A moment bootstrap for the Hubbard model on a chain with four-rings and four sites per cell at n = 3/8

Spin-½ electrons move on an infinite one-dimensional lattice with sites A, B, C and D in each cell. Each cell's bonds, with the far end's cell offset in brackets, are of three types:
  α: A–B, A–D
  β: B–C, C–D
  γ: A–A(1)
Coordination numbers are 4 for A, and 2 for B, C and D.

  H = −Σ_bonds t T_ij + Σ_sites U d_i,

with T_ij = Σ_σ (c†_iσ c_jσ + h.c.), n_i = n_i↑ + n_i↓ and d_i = n_i↑ n_i↓. Here t = 1 and U = 6. There are n = 3/8 electrons per site, or 3/2 per cell, and e is the ground-state energy per site. Which families of operators raise the lower bound on e most?

Bounds on e are rounded outwards (lower ones down, upper ones up). Gaps and percentages come from the rounded bounds.

For any operators O_a, the matrix ⟨O_a† O_b⟩ is positive semidefinite. The expectation values (moments) of a ground state averaged over the symmetries of H obey this. So the least energy of all symmetric moments that do, and that have the given density, is a lower bound, which a sum of squares certifies. Sites are named by position, so B1 is site B of cell 1. The equations of motion
  [c↑(A1), H] = −[c↑(A0) + c↑(B1) + c↑(D1) + c↑(A2)] + 6 n↓(A1) c↑(A1),
  [c↑(B0), H] = −[c↑(A0) + c↑(C0)] + 6 n↓(B0) c↑(B0),
  [c↑(C0), H] = −[c↑(B0) + c↑(D0)] + 6 n↓(C0) c↑(C0)
suggest which O to try.

Positive density matrices on single bonds, kept throughout, give e ≥ −0.99240. At that optimum the amplitudes g = ⟨c†_i↑ c_j↑⟩ around site A have Σg² = 2 × 0.208² + 2 × 0.250² ≈ 0.212, above Pauli's limit ⟨n↑⟩(1 − ⟨n↑⟩) = 0.250 × 0.750 ≈ 0.188. Operators are taken from windows: those of radius 0 to 5, counted in bonds, around the site C0 hold 1, 3, 4, 6, 12 and 20 sites. Taking as O every c_i and c†_i in the largest window gives −0.86344. That optimum has Σg² = 2 × 0.201² + 2 × 0.171² ≈ 0.139. The site is empty, spin up, spin down or doubly occupied with probabilities 0.404, 0.298, 0.298 and 0, for which Cauchy–Schwarz allows 0.298(√0.404 + √0)² ≈ 0.120, so no state has these moments. Adding b_iσ = (2n_i,−σ − 1)c_iσ gives −0.82408. With windows of radius 0, 1, 2, 3 and 5 this bound is −0.99240, −0.99240, −0.99240, −0.85740 and −0.82408.

Upper bounds come from trial states. Uncorrelated sites, filled at random so as to minimize just the on-site terms, have energy 0. A Hartree–Fock state (local spins up to 0.18, a net spin of 0.06 per site) gives e ≤ −0.67627. Matrix-product states of bond dimension 16, 40 and 100 give e ≤ −0.74700, −0.74980 and −0.75018. A gap is the distance from a lower bound to −0.75018, relative to the energy 0.75018 gained over the uncorrelated sites.

Each round now tries every remaining family and keeps the best. One-site operators fill the window of radius 4, and the others that of radius 3, which has 6 bonds. Here a pair i, j is a bond; a triple i, j, k is any three connected sites; l is two bonds from i; ñ_i = n_i − 1; S is the spin. Adjoints and all spin components are included. The 3-site ρ is the density matrix of the sites A0 B0 D0, B0 C0 D0, A0 B0 C0, A0 B0 A1 and A0 A1 A2. A ground state also has ⟨[H, O]⟩ = 0, which is tried for number-conserving O of low degree whose equation needs no new moments. Trials above a size limit were skipped. Each entry is the rise of the rounded lower bound, in percent of the distance 0.07390 from −0.82408 to the upper bound, and 0 stands for anything under 0.05.
family | new moments at first | round 1 | round 2 | round 3 | round 4 | round 5 | round 6
{n_i, n_i², S_i, c†_i c_j} | 140 | 23.0 | 2.7 | 0.2 | 0 | 0 | 0
{c_i c_i, c_i c_j} | 46 | 4.4 | 0 | 0 | 0.1 | 0 | 0
ñ_i c_j | 139 | 34.5 | 4.2 | 2.4 | kept | kept | kept
S_i c_j | 145 | 59.4 | kept | kept | kept | kept | kept
c†_i c_j c_j | 137 | 6.3 | 2.4 | 1.5 | 0.9 | 1.2 | kept
ñ_i ñ_j | 11 | 0 | 0 | 0 | 0 | 0 | 0
{c†_i b_j, b†_i b_j} | 128 | 42.9 | 3.2 | 0 | 0 | 0 | 0
c†_i c_j c_k | 716 | 59.2 | 18.7 | kept | kept | kept | kept
ñ_i c_l | 168 | 16.2 | 6.1 | 1.4 | 0.8 | 0.6 | not tried
S_i c_l | 179 | 27.6 | 14.8 | 1.9 | 1.0 | 0.8 | not tried
3-site ρ | 284 | 17.1 | 3.7 | 1.6 | 0.3 | 0.2 | 0.2
⟨[H, O]⟩ = 0 | 0 | 7.1 | 1.4 | 1.1 | 1.3 | kept | kept
Most of what c†_i c_j c_k offered in round 1 is also supplied by S_i c_j. Most of what {c†_i b_j, b†_i b_j} offered in round 1 is also supplied by S_i c_j.

In the ladder each row adds to those above it. The last columns are some uncertified means at one optimum. Sums and limits use their unrounded values.
added | moments | largest matrix | seconds for this solve alone | lower bound | gap | T_ij on α | T_ij on β | T_ij on γ | S_i·S_j on α | S_i·S_j on γ | Σg² | its Cauchy–Schwarz limit
bonds only | 34 | 4 | <0.1 | −0.99240 | 32% | 0.834 | 0.651 | 1.000 | 0.000 | 0.000 | 0.212 | 0.125
c_i | 63 | 20 | <0.1 | −0.86344 | 15% | 0.803 | 0.582 | 0.684 | −0.005 | −0.055 | 0.139 | 0.120
b_i | 134 | 40 | <0.1 | −0.82408 | 9.9% | 0.731 | 0.672 | 0.509 | −0.022 | −0.164 | 0.099 | 0.141
S_i c_j | 279 | 52 | 0.1 | −0.78021 | 4.0% | 0.679 | 0.681 | 0.535 | −0.051 | −0.028 | 0.093 | 0.162
c†_i c_j c_k | 1031 | 106 | 2 | −0.76640 | 2.2% | 0.672 | 0.652 | 0.580 | −0.057 | −0.033 | 0.098 | 0.166
ñ_i c_j | 1149 | 118 | 3 | −0.76461 | 1.9% | 0.671 | 0.651 | 0.581 | −0.058 | −0.033 | 0.099 | 0.166
⟨[H, O]⟩ = 0 | 1149 | 118 | 4 | −0.76366 | 1.8% | 0.668 | 0.656 | 0.581 | −0.061 | −0.033 | 0.098 | 0.167
c†_i c_j c_j | 1276 | 130 | 8 | −0.76281 | 1.7% | 0.669 | 0.656 | 0.580 | −0.061 | −0.033 | 0.098 | 0.167
3-site ρ | 1408 | 130 | 11 | −0.76265 | 1.7% | 0.670 | 0.656 | 0.578 | −0.062 | −0.033 | 0.098 | 0.167

From the bound −0.76265 after round 6, leaving out c_i costs 0.02643; c†_i c_j c_k costs 0.01100; b_i costs 0.00380; ⟨[H, O]⟩ = 0 costs 0.00122; S_i c_j costs 0.00110; c†_i c_j c_j costs 0.00088; ñ_i c_j costs 0.00079; 3-site ρ costs 0.00016.

The gap 0.01247 of the best bound splits among the terms of H by the difference of their uncertified means:
term | coefficient per site | mean in the bound | in the best trial state | part of the gap
d_i on A | 1.5 | 0.01768 | 0.01772 | 0.0001
d_i on B and D | 3 | 0.00461 | 0.00516 | 0.0017
d_i on C | 1.5 | 0.00278 | 0.00394 | 0.0017
T_ij on α bonds | −0.5 | 0.66953 | 0.67954 | −0.0050
T_ij on β bonds | −0.5 | 0.65595 | 0.64929 | 0.0033
T_ij on γ bonds | −0.25 | 0.57772 | 0.53492 | 0.0107

Result: −0.76265 ≤ e ≤ −0.75018, a gap of 1.7%. The best mean-field energy found, −0.67627, is too high by 0.07391 to 0.08638.